Two strictly correlated dipoles in a harmonic wire

On a continuous line, ρ is the density of oscillator levels of unit length, occupied by 1 in n = 0 and 1 in n = 1. Pairs at distance d repel with w = 1/d³. V is the least mean repulsion of any plan, a joint distribution of the two positions with density ρ.

Bounds on the repulsion are rounded outwards (lower ones down, upper ones up). Gaps come from the printed numbers.

Let N(x) be the mean number to the left of x. For falling, convex w, Seidl's plan is optimal (Colombo, De Pascale and Di Marino): draw t uniformly from (0, 1), and put the dipoles where N(x) = t and t + 1. It keeps the count in every interval as steady as whole numbers allow. Here the dipoles' territories meet at x = 0.00.

To bound its energy, cut t into K equal slices. Since w is convex, a pair's mean repulsion in a slice is at least w at its mean distance (Jensen), and at most the chord of w there, drawn across all distances that the positions' ranges allow (w at the least, if they are unbounded). For K = 5, with the chords from unrounded positions:
t | ranges of the positions | mean positions | repulsion ≥ | ≤
0 to 0.2 | −∞ to −1.30, 0.00 to 0.34 | −1.652, 0.174 | 0.164 | 0.453
0.2 to 0.4 | −1.30 to −0.94, 0.34 to 0.65 | −1.11, 0.50 | 0.239 | 0.306
0.4 to 0.6 | −0.94 to −0.65, 0.65 to 0.94 | −0.7946, 0.7946 | 0.249 | 0.306
0.6 to 0.8 | −0.65 to −0.34, 0.94 to 1.30 | −0.50, 1.11 | 0.239 | 0.306
0.8 to 1 | −0.34 to 0.00, 1.30 to ∞ | −0.174, 1.652 | 0.164 | 0.453

Averaging over the slices, with the last upper bound standing for V in gap/V:
K | V ≥ | V ≤ | gap/V | time
1 | 0.206 | no bound | – | <0.01 s
2 | 0.206 | 1.999 | 833% | <0.01 s
5 | 0.2110 | 0.3648 | 71% | 0.01 s
20 | 0.2145 | 0.2250 | 4.9% | 0.03 s
100 | 0.21509 | 0.21577 | 0.32% | 0.2 s
500 | 0.215150 | 0.215207 | 0.026% | 0.8 s

The dual certificate is the Kantorovich potential u, whose slope at x is the leftward force from the other dipole when one is at x. With u(−∞) = 0, uncertified and from unrounded positions:
x | ρ | N(x) | the other | u′ | u
−2 | 0.093 | 0.025 | 0.0 | 0.172 | 0.122
−1.75 | 0.19 | 0.060 | 0.1 | 0.253 | 0.175
−1.5 | 0.33 | 0.123 | 0.2 | 0.347 | 0.250
−1.25 | 0.49 | 0.225 | 0.4 | 0.423 | 0.347
−1 | 0.62 | 0.365 | 0.6 | 0.463 | 0.458
−0.75 | 0.68 | 0.530 | 0.8 | 0.471 | 0.576
−0.5 | 0.66 | 0.699 | 1.1 | 0.450 | 0.692
−0.25 | 0.60 | 0.856 | 1.4 | 0.368 | 0.796
0.25 | 0.60 | 1.144 | −1.4 | −0.368 | 0.796
0.5 | 0.66 | 1.301 | −1.1 | −0.450 | 0.692
0.75 | 0.68 | 1.470 | −0.8 | −0.471 | 0.576
1 | 0.62 | 1.635 | −0.6 | −0.463 | 0.458
1.25 | 0.49 | 1.775 | −0.4 | −0.423 | 0.347
1.5 | 0.33 | 1.877 | −0.2 | −0.347 | 0.250
1.75 | 0.19 | 1.940 | −0.1 | −0.253 | 0.175
2 | 0.093 | 1.975 | 0.0 | −0.172 | 0.122